Ten quantum particles joined as a tree with six leaves: bounds from springs

Ten distinguishable particles of mass 1 move in the two-dimensional continuum at zero total momentum. They are bonded along 1–2, 1–3, 2–6, 2–8, 2–9, 2–10, 3–4, 3–5, 6–7, and H = Σpᵢ²/2mᵢ + Σ_bonds v(r), with ħ = 1. Bound the ground-state energy E for v = −1/r and v = r³.

Bounds are rounded outwards (lower ones down, upper ones up), and the constants in their formulas in the safe direction. Percentages come from the printed numbers.

If the kinetic energy is at least Σap², with each p conjugate to its bond, then E is at least the sum of the lowest levels e(a) of ap² + v. The naive split divides each particle's 1/2m equally among its bonds. Any springs kr²/2 on the bonds give a split that wastes nothing: if their ground state has ⟨r²⟩ = D on a bond, then a = kD²/2 and p = Σₗ⟨rₗ·r⟩pₗ/⟨r²⟩ (optimized Hall–Post). In the tables D, a and e are rounded down in turn, and sums count each bond of a row. For k = 1 the normal modes' z = ω² solve (z − 1)³(z⁶ − 15z⁵ + 81z⁴ − 195z³ + 209z² − 85z + 10) = 0, and are 0.197, 0.501, 1, 1, 1, 1.64, 2.49, 4.06, 6.11, so Σω = ΣD ≈ 11.50.
bonds | naive a | D | a
1–2 | 1/4 + 1/10 = 7/20 | 1.186185 | 0.703517
1–3 | 1/4 + 1/6 = 5/12 | 1.238724 | 0.767218
2–6 | 1/10 + 1/4 = 7/20 | 1.208619 | 0.730379
2–8, 2–9, 2–10 | 1/10 + 1/2 = 3/5 | 1.285698 | 0.826509
3–4, 3–5 | 1/6 + 1/2 = 2/3 | 1.327497 | 0.881124
6–7 | 1/4 + 1/2 = 3/4 | 1.352089 | 0.914072

For v = −1/r, scaling gives e(a) = −1/a. The best springs obey k ∝ 1/D^(3/2), solved by iteration (0.09 s) and rounded.
bond | naive e | e at k = 1 | tuned k | D | a | e
1–2 | −2.8572 | −1.4215 | 1 | 1.2112 | 0.7335 | −1.3634
1–3 | −2.4000 | −1.3035 | 0.84 | 1.3591 | 0.7758 | −1.2890
2–6 | −2.8572 | −1.3692 | 0.91 | 1.2909 | 0.7582 | −1.3190
2–8 (×3) | −1.6667 | −1.2100 | 0.73 | 1.4960 | 0.8168 | −1.2243
3–4 (×2) | −1.5000 | −1.1350 | 0.6 | 1.7015 | 0.8685 | −1.1515
6–7 | −1.3334 | −1.0941 | 0.56 | 1.7810 | 0.8881 | −1.1260
Summing over bonds gives E ≥ −17.4479 (naive), −11.0883 (k = 1) and −11.0733 (tuned k). Parabolas α + 0.316 kr²/2 that touch v lie above it, so envelope theory gives Σα + Σω ≤ −8.3011 + 9.8433 × √0.316, and E ≤ −2.7677. A Gaussian with variances sD has ⟨H⟩ ≤ 2.4609/s − 9.2516/√s, so E ≤ −8.6952 at s = 0.283. Write it as exp(−ρ²/4s). Any function of this hyperradius ρ sees at most −0.54687∇² − 37.588/ρ in 18 dimensions, the operator that reproduces those terms, so E ≤ −8.9395. On a tree, a product of two-body ground states has no cross terms, so E ≤ 9 e(1) ≤ −9.0000.
Thus −11.0733 ≤ E ≤ −9.0000. Relative to the best upper bound, the three splits fall short by 94%, 23% and 23%, and the envelope misses by 69%. Tuning the springs closes under 1% of the gap left at k = 1.

For v = r³, scaling gives e(a) ≥ 2.18746 a^(3/5). The best springs obey k ∝ √D, solved by iteration (0.09 s) and rounded.
bond | naive e | e at k = 1 | tuned k | D | a | e
1–2 | 1.165 | 1.77135 | 0.95 | 1.214928 | 0.701123 | 1.76773
1–3 | 1.293 | 1.86591 | 0.96 | 1.263327 | 0.766077 | 1.86424
2–6 | 1.165 | 1.81162 | 0.95 | 1.236915 | 0.726730 | 1.80619
2–8 (×3) | 1.610 | 1.95114 | 0.98 | 1.299602 | 0.827593 | 1.95267
3–4 (×2) | 1.715 | 2.02750 | 0.99 | 1.334965 | 0.882155 | 2.02892
6–7 | 1.840 | 2.07266 | 1 | 1.353916 | 0.916544 | 2.07602
Summing over bonds gives E ≥ 13.723 (naive), 17.42996 (k = 1) and 17.43003 (tuned k). Parabolas α + 2.72 kr²/2 that touch v lie below it, so envelope theory gives Σα + Σω ≥ −3.117 + 11.360 × √2.72, and E ≥ 15.618. A Gaussian with variances sD has ⟨H⟩ ≤ 2.8401/s + 49.781 s^(3/2), so E ≤ 17.503 at s = 0.27. Functions of its hyperradius see at most −0.63114∇² + 0.62619 ρ³ in 18 dimensions, so E ≤ 17.489. On a tree, a product of two-body ground states has no cross terms, so E ≤ 9 e(1) ≤ 19.688, as e(1) ≤ 2.18747.
Thus 17.43003 ≤ E ≤ 17.489. Relative to the best upper bound, the three splits fall short by 22%, 0.34% and 0.34%, and the envelope misses by 11%. Tuning the springs closes under 1% of the gap left at k = 1.